Charge transfer with three strictly correlated electrons on 8 sites of a triangular lattice

A finite lattice model has three electrons, at most one per site. Along two unit vectors at 60°, the sites are A (1,0), B (2,0), C (0,1), D (7,0), E (6,1), F (7,1), G (5,2), H (6,2):

   A B         D
  C           E F
             G H

The Coulomb pair energy 120/r is rounded to w = 120, 69, 60, 28, 26, 24, 23, 22, 20, 19, 18, 17 at squared distances r² = 1, 3, 4, 19, 21, 25, 28, 31, 36, 39, 43, 49. For 0 ≤ x ≤ 0.8 the mean occupations are ρ = A x, B 0.1, C 0.05, D 0.65, E 0.55, F 0.8 − x, G 0.4, H 0.45. A plan is a mixture of configurations (lists of occupied sites) with these means, and V(x) is the least mean repulsion of any plan.

The pair energies are
    B   C  D   E   F   G   H
A 120 120 20  22  18  23  19
B      69 24  26  22  28  23
C         18  20  17  22  18
D            120 120  60  69
E                120 120 120
F                     69 120
G                        120

Lower bounds. For a potential u on the sites, let c be the least of repulsion minus summed u over the 56 configurations. Averaging over a plan gives V(x) ≥ c + Σ u_i ρ_i(x), a line of slope u_A − u_F. Each u below is optimal at the stated x, and a configuration that attains c is in brackets.
1. At x = 0, u = (3, 11, 0, 155, 206, 206, 143, 203) has c = 160 − 415 = −255 (AEF) and Σuρ = 528.5 − 203x, so V ≥ 273.5 − 203x.
2. At x = 0.8, u = (4, 12, 0, 148, 201, 146, 142, 147) has c = 162 − 353 = −191 (ADE) and Σuρ = 447.7 − 142x, so V ≥ 256.7 − 142x.
3. Lines 1 and 2 cross at x ≈ 0.28, where u = (3, 11, 0, 152, 204, 153, 144, 153) has c = 108 − 308 = −200 (ADH) and Σuρ = 460.95 − 150x, so V ≥ 260.95 − 150x.
4. Lines 1 and 3 cross at x ≈ 0.24, where u = (3, 11, 0, 152, 204, 201, 144, 201) has c = 108 − 356 = −248 (ADH) and Σuρ = 520.95 − 198x, so V ≥ 272.95 − 198x.
5. Lines 2 and 3 cross at x ≈ 0.53, where u = (3, 11, 0, 147, 200, 148, 144, 149) has c = 103 − 294 = −191 (ADG) and Σuρ = 449.7 − 145x, so V ≥ 258.7 − 145x.
6. Lines 1 and 4 cross at x = 0.11, where u = (3, 11, 0, 152, 206, 203, 146, 203) has c = 160 − 412 = −252 (AEF) and Σuρ = 525.35 − 200x, so V ≥ 273.35 − 200x.
7. Lines 2 and 5 cross at x ≈ 0.67, where u = (3, 11, 0, 147, 200, 146, 142, 147) has c = 103 − 292 = −189 (ADG) and Σuρ = 446.4 − 143x, so V ≥ 257.4 − 143x.

Upper bounds. At both ends, and wherever the highest line changes, a plan attains it:
x = 0: 0.4 DFG + 0.2 DEH + 0.2 EFH + 0.1 BEF + 0.05 CEF + 0.05 DFH costs 0.4·249 + 0.2·309 + 0.2·360 + 0.1·168 + 0.05·157 + 0.05·309 = 273.5.
Lines 1 and 6, x = 0.15/3 = 0.05: 0.4 DFG + 0.25 DEH + 0.15 EFH + 0.05 AEF + 0.05 BEF + 0.05 BFH + 0.05 CEF costs 0.4·249 + 0.25·309 + 0.15·360 + 0.05·160 + 0.05·168 + 0.05·165 + 0.05·157 = 263.35.
Lines 6 and 4, x = 0.4/2 = 0.2: 0.25 DEH + 0.25 DFG + 0.2 AEF + 0.15 DGH + 0.05 BEF + 0.05 BFH + 0.05 CEF costs 0.25·309 + 0.25·249 + 0.2·160 + 0.15·249 + 0.05·168 + 0.05·165 + 0.05·157 = 233.35.
Lines 4 and 3, x = 12/48 = 0.25: 0.25 AEF + 0.2 DEH + 0.2 DFG + 0.2 DGH + 0.1 BEF + 0.05 CDH costs 0.25·160 + 0.2·309 + 0.2·249 + 0.2·249 + 0.1·168 + 0.05·105 = 223.45.
Lines 3 and 5, x = 2.25/5 = 0.45: 0.35 AEF + 0.2 DEG + 0.2 DGH + 0.1 ADH + 0.1 BDH + 0.05 CDH costs 0.35·160 + 0.2·300 + 0.2·249 + 0.1·108 + 0.1·116 + 0.05·105 = 193.45.
Lines 5 and 7, x = 1.3/2 = 0.65: 0.2 ADG + 0.2 AEH + 0.2 DEG + 0.15 AEF + 0.1 ADH + 0.1 BDH + 0.05 CDH costs 0.2·103 + 0.2·161 + 0.2·300 + 0.15·160 + 0.1·108 + 0.1·116 + 0.05·105 = 164.45.
Lines 7 and 2, x = 0.7: 0.25 ADG + 0.25 AEH + 0.15 DEG + 0.1 ADH + 0.1 AEF + 0.1 BDH + 0.05 CDE costs 0.25·103 + 0.25·161 + 0.15·300 + 0.1·108 + 0.1·160 + 0.1·116 + 0.05·158 = 157.3.
x = 0.8: 0.35 ADG + 0.35 AEH + 0.1 ADE + 0.1 BDH + 0.05 CDE + 0.05 DEG costs 0.35·103 + 0.35·161 + 0.1·162 + 0.1·116 + 0.05·158 + 0.05·300 = 143.1.
Mixing neighbouring plans attains it in between, so V is exact throughout. Its greatest sag below its end-to-end chord is 9.3, and relative to that the largest gap was 22% with 2 lines, 6.8% with 3, 4.4% with 4, 1.9% with 5 and 0.36% with 6.

At a kink two potentials are optimal, so their difference stops a combination of counts n from fluctuating:
x | slope | in every optimal plan
0.05 | −203 → −200 | n(G) − n(DF) = −1
0.2 | −200 → −198 | n(ABCD) = 1
0.25 | −198 → −150 | n(FH) = 1
0.45 | −150 → −145 | 5n(DF) + 4n(EH) = 9
0.65 | −145 → −143 | n(FGH) = 1
0.7 | −143 → −142 | n(ABDE) = 2
For any bias b between −198 and −150, V(x) − bx is least at x = 0.25.